⁵⁸Zn in the f7/2–p3/2–f5/2–p1/2 shell model with a surface delta force

⁵⁸Zn is modelled as ten protons outside an inert ⁴⁸Ca core, in the finite basis of the orbits 0f7/2, 1p3/2, 0f5/2 and 1p1/2 at ε = 0, 3.5, 4.7 and 6 MeV. They interact only through the surface delta force −4πA δ(Ω₁₂), with all radial integrals set to 1 and A = 0.5 MeV. Bound the ground-state energy E, the lowest of 17,276 levels.

After allowing for any numerical error, bounds are rounded outwards (lower ones down, upper ones up). Gaps come from the printed numbers, and each set of other percentages is rounded to sum to 100%, counting any unlisted rest.

Some diagonal elements of the interaction V, in MeV:
f7/2–f7/2, J = 0, 2, 4, 6: −2.00, −0.48, −0.23, −0.12
f7/2–p3/2, J = 2…5: −1.03, 0, −0.32, 0
f7/2–f5/2, J = 1…6: 0, −0.11, 0, −0.26, 0, −0.70
p3/2–p3/2, J = 0, 2: −1.00, −0.20
p3/2–f5/2, J = 1…4: 0, −0.17, 0, −0.57
f5/2–f5/2, J = 0, 2, 4: −1.50, −0.34, −0.14
Between J = 0 pairs in f7/2, p3/2, f5/2, p1/2, V ≈ [−2.00, −1.41, −1.73, −1.00; −1.41, −1.00, −1.22, −0.71; −1.73, −1.22, −1.50, −0.87; −1.00, −0.71, −0.87, −0.50].

Average over all determinants of (f7/2)⁸ (p3/2)². Pair counts times means of the unrounded V are 28·(−0.2857) for f7/2–f7/2, 16·(−0.2500) for f7/2–p3/2 and 1·(−0.3333) for p3/2–p3/2. With Σε = 7, this centroid gives E ≤ −5.33.

H is the sum over 45 pairs of V + (ε₁ + ε₂)/9, whose lowest eigenvalues are at least −4.451 (J = 0), −2.708 (J = 2), −1.401 (J = 4) and −0.434 (J = 6). So E ≥ 45·(−4.451) ≥ −200.30. By Yang's bound one pair state holds at most 10·12/(2·20) = 3 pairs, so filling the multiplets gives E ≥ 3·(−4.451) + 15·(−2.708) + 27·(−1.401) ≥ −91.80.

Minimizing ⟨H⟩ over two-body density matrices that obey necessary conditions gives a lower bound. Coupled to good angular momentum, the matrix has 94 entries. D, Q and G require ⟨O†O⟩ ≥ 0 for O = aa, a†a† and a†a, and T1 and T2 require ⟨O†O + OO†⟩ ≥ 0 for a†a†a† and a†a†a, in blocks labelled by the rank of O. Where a row's optimum clearly violates a block not yet imposed, one is named.
conditions | blocks, largest size | E ≥ | gap | violated eigenvalue | time
D | 7, 8 | −200.30 | 6090% | G(1): −5.0 | 30 ms
DQ | 14, 8 | −197.91 | 6014% | G(1): −4.0 | 60 ms
DG | 15, 13 | −9.52 | 33% | Q(0): −0.22 | 80 ms
DQG | 22, 13 | −9.09 | 19% | T2(3/2): −0.038 | 80 ms
+T1 | 31, 28 | −8.95 | 15% | T2(3/2): −0.016 | 0.2 s
+T2 | 41, 89 | −8.64 | 5.1% | – | 2 s
From above, Hartree–Fock (0.2 s) gives −5.64, seniority 0 (22 states, 20 ms) gives −8.23 and diagonalization (17,276 states, 1 s) gives −8.48. So −8.64 ≤ E ≤ −8.48 MeV, with the lower bound from the +T2 row, whose own certificate isn't printed. Gaps to that upper bound are shares of 3.15 MeV, the trial state's gain below the centroid.

In the trial state, the DQG certificate's squares make up its gap of 0.61 MeV (G 60%, Q 29%, D 11%). Of its 8 G blocks, these matter most. Listed, from unrounded values, are the lowest eigenvalue at the DQ optimum, the MeV lost if the block is dropped, its squares' value in the trial state, and the main transitions in its leading square.
block | eigenvalue | loss | value | transitions
(1) | −4.00 | 8.8 | 0.06 | 81% f7/2→f7/2, 7% p3/2→p3/2, 6% f5/2→f7/2
(3) | −4.00 | 3.2 | 0.12 | 51% f7/2→f7/2, 27% p3/2→f7/2, 6% p1/2→f7/2
(2) | −4.00 | 0.35 | 0.11 | 34% p3/2→f7/2, 27% f5/2→f7/2, 14% p1/2→p3/2
(4) | −4.00 | 0.25 | 0.06 | 31% f5/2→f7/2, 30% p1/2→f7/2, 21% f5/2→p3/2
(5) | −4.00 | 0.021 | 0.01 | 56% f7/2→f7/2, 32% p3/2→f7/2, 9% f5/2→f5/2

The orbits' occupations (uncertified), and the number of pairs in the fullest J = 0 state, with I the total spin:
optimum | f7/2 | p3/2 | f5/2 | p1/2 | pairs | ⟨I²⟩
DQ | 4.00 | 2.00 | 3.00 | 1.00 | 45.00 | −780.0
DQG | 7.51 | 1.72 | 0.65 | 0.11 | 1.53 | 0.1
+T1 | 7.51 | 1.71 | 0.67 | 0.11 | 1.58 | 0.1
+T2 | 7.57 | 1.65 | 0.68 | 0.10 | 1.54 | 0.7
Hartree–Fock | 7.99 | 1.99 | 0.02 | <0.001 | 1.00 | 3.2
seniority 0 | 7.55 | 1.58 | 0.76 | 0.12 | 1.68 | 0
diagonalization | 7.57 | 1.64 | 0.68 | 0.11 | 1.59 | 0.0

The lowest level of each of these spins, with the same H, has these two lower bounds and upper bound:
I | DQG | +T2 | E ≤
0 | −9.09 | −8.53 | −8.48
2 | −8.85 | −8.37 | −6.93
4 | −8.18 | −7.43 | −5.84
6 | −7.04 | −5.86 | −2.99
8 | −5.36 | −3.64 | −1.53
10 | −3.10 | −0.71 | 1.95
Above the I = 0 level, I = 2 lies at 0.11 to 1.60, I = 4 lies at 1.05 to 2.69 and I = 6 lies at 2.62 to 5.54 MeV, and I = 8 and 10 lie above it too.